A donor in a flat parabolic wire

The confinement has ω_x = 0.5. In effective atomic units and without spin, H = ½p² + 0.125x² − 1/r. Enclose E, the lowest level with even parity under x → −x and odd parity under y → −y, in the 2D continuum.

Bounds, including intermediate ones, are rounded outwards (lower ones down, upper ones up). Gaps and percentages come from the printed numbers.

Expanded, H = H₀ − 1/r with H₀ = ½p² + 0.125x². Its normal modes have Ω = 0.5 along x, and motion along y is free. So its spectrum in the sector starts at E₀ = 0.25.

Dropping the harmonic terms leaves the Coulomb level n = 3/2, so E ≥ −2/9. Giving 0.42p² to the attraction puts its level n = 3/2 at −(2/9)/0.84. Then H₀ − 0.42p² starts at 0.25·√0.16 ≥ 0.1000. Together, E ≥ −0.1646. From above, the trial function r e^(−λr) with n, abs(m) = 3/2, 1 has ⟨H⟩ = 0.5λ² − (2/3)λ + (5/32)/λ², and λ = 0.99 gives E ≤ −0.0105.

To prove E ≥ ε, show that H − ε has no negative eigenvalue. For a share t of the kinetic energy, write H − ε = [t(p² + λ²)/2 − 1/r] + W. The bracket is diagonal in the Sturmians, which are Coulomb functions with the common exponent λ and ⟨1/r⟩ = 1. Its entries are tλn − 1, with n = radial nodes + |m| + ½, so only the first few are negative. If W ≥ 0, then W ≥ WP(PWP)⁻¹PW for any projector P (Aronszajn), and with P on a few Sturmians that leaves a finite matrix. For one function φ, with w = ⟨s, Wφ⟩ on each Sturmian s, the determinant changes sign, so that one negative eigenvalue is lifted, if ⟨φ, Wφ⟩ + Σw²/(tλn − 1) < 0. Sturmians left out of a table have w = 0.

Take t = 0.48, λ = 1.1 and ε = −0.114. Then H₀ − 0.24p² starts at 0.25·√0.52 ≥ 0.18027. That is at least ε + tλ²/2 = 0.1764, so W ≥ 0. For the single Sturmian φ with n, abs(m) = 3/2, 1,
  Wφ = [0.858/r − 0.491 + 0.125x²]φ.
The table has each operator's element between s and φ at λ = 1. By scaling, w is their sum with the weights −0.491/1.1 ≈ −0.446364 and 0.125/1.1³ ≈ 0.0939144, plus 0.858 for s = φ.
s (n, abs(m)) | overlap | x² | w | tλn − 1 | w²/(tλn − 1)
3/2, 1 | 3/2 | 15/8 | 0.36454 | −0.208 | −0.63889
5/2, 1 | −√3/2 | −15√3/8 | 0.081567 | 0.32 | 0.020791
7/2, 1 | 0 | 15√6/16 | 0.21566 | 0.848 | 0.054846
7/2, 3 | 0 | 21√10/16 | 0.38979 | 0.848 | 0.17917
9/2, 1 | 0 | −3√10/16 | −0.055684 | 1.376 | 0.00225
9/2, 3 | 0 | −3√70/16 | −0.14733 | 1.376 | 0.015775
The last column and ⟨φ, Wφ⟩ = 0.36454 add up to −0.0015 < 0. That lifts the bracket's only negative entry, so E ≥ −0.114.

A mixture φ = Σ c·s does better, at t = 0.38, λ = 1.2 and ε = −0.091. Then H₀ − 0.19p² starts at 0.25·√0.62 ≥ 0.19685. That covers ε + tλ²/2 = 0.1826. With ⟨X⟩ for ⟨s, Xφ⟩ at λ = 1.2,
  w = ⟨s, Wφ⟩ = 0.744·n·c − 0.629⟨1⟩ + 0.125⟨x²⟩.
s (n, abs(m)) | c | ⟨1⟩ | ⟨x²⟩ | w | tλn − 1 | w²/(tλn − 1)
3/2, 1 | 10 | 13.943 | 12.208 | 3.916 | −0.316 | −48.53
5/2, 1 | −2 | −11.3835 | −22.7110 | 0.6013 | 0.14 | 2.583
7/2, 1 | 0 | 2.3570 | 17.294 | 0.6792 | 0.596 | 0.7740
7/2, 3 | −1 | −2.917 | 19.66 | 1.688 | 0.596 | 4.781
9/2, 1 | 0 | 0 | −4.156 | −0.5195 | 1.052 | 0.26
9/2, 3 | 0 | 1.1024 | −2.0360 | −0.9479 | 1.052 | 0.8541
11/2, 1 | 0 | 0 | −1.160 | −0.1450 | 1.508 | 0.014
11/2, 3 | 0 | 0 | −6.142 | −0.7678 | 1.508 | 0.3909
11/2, 5 | 0 | 0 | −14.12 | −1.765 | 1.508 | 2.066
13/2, 1 | 0 | 0 | 0.5241 | 0.06551 | 1.964 | 0.0022
13/2, 3 | 0 | 0 | 1.989 | 0.2486 | 1.964 | 0.031
13/2, 5 | 0 | 0 | 4.258 | 0.5323 | 1.964 | 0.14
Here Σ cw = 36.27 and the last column sums to −36.63. Their total is negative, so E ≥ −0.091.

Now P takes all Sturmians with n ≤ N. The upper bound is Rayleigh–Ritz's in the same shells, with its own λ, and both are checked in interval arithmetic.
N | functions | λ | t | lower | upper | gap/binding | seconds, given λ
3/2 | 1 | 1.1 | 0.48 | −0.114 | −0.010 | 0.32 | 0.009
5/2 | 2 | 0.9 | 0.61 | −0.095 | −0.024 | 0.22 | 0.01
7/2 | 4 | 1.3 | 0.338 | −0.083 | −0.0628 | 0.063 | 0.01
11/2 | 9 | 1.5 | 0.257 | −0.0745 | −0.0702 | 0.013 | 0.01
15/2 | 16 | 1.5 | 0.25 | −0.07220 | −0.07133 | 0.0027 | 0.01
21/2 | 30 | 1.5 | 0.255 | −0.071681 | −0.071549 | 4.1e-4 | 0.02
29/2 | 56 | 1.5 | 0.25 | −0.0716050 | −0.0715954 | 3.0e-5 | 0.01
41/2 | 110 | 2 | 0.15 | −0.07159778 | −0.07159759 | 5.9e-7 | 0.02
The binding energy obeys 0.32159759 ≤ E₀ − E ≤ 0.32159778, and relative gaps use its lower end. The earlier lower bounds fall short of the best upper one by 47% (free atom), 29% (shared kinetic energy), 13% (one-function projection) and 6.0% (mixture).

Perturbation theory from −2/9 adds 45/128 at first order, and −0.8829 (|m| = 1) and −1.119 (|m| = 3) at second order. Its total, −1.87, is below the best lower bound by 559% of the binding energy.

Keeping only the lowest angular momenta, at N = 29/2 and the same λ, with t searched afresh:
max abs(m) | its weight in ψ at N = 41/2 (uncertified) | lower | upper
1 | 0.9396 | −0.109 | −0.027
3 | 0.0543 | −0.0782 | −0.0650
5 | 0.0053 | −0.0730 | −0.0704
7 | 6.6e-4 | −0.07190 | −0.07137
9 | 9.6e-5 | −0.071669 | −0.071552

The best Ritz function's moments (uncertified), with the first trial's in brackets, are ⟨1/r⟩ ≈ 0.553 (0.660), ⟨x²⟩ ≈ 0.820 (1.28) and ⟨y²⟩ ≈ 6.09 (3.83).

Varying a factor on the confining frequencies:
factor | E₀ | binding at least | at most
0.3 | 0.075 | 0.27281 | 0.27282
0.7 | 0.175 | 0.30584 | 0.30587
1 | 0.25 | 0.32159 | 0.32160
1.4 | 0.35 | 0.33695 | 0.33696

The sector's lowest level of H + gx² is concave in g, and its slope is the mean ⟨x²⟩. So the chords between lower bounds at ±g and E ≤ −0.07159759 enclose that mean.
g | lower at g | lower at −g | mean ≥ | ≤
0.04 | −0.04066648 | −0.10683778 | 0.77 | 0.89
0.004 | −0.06833994 | −0.07489765 | 0.814 | 0.826
0.0004 | −0.07127014 | −0.07192585 | 0.8186 | 0.8207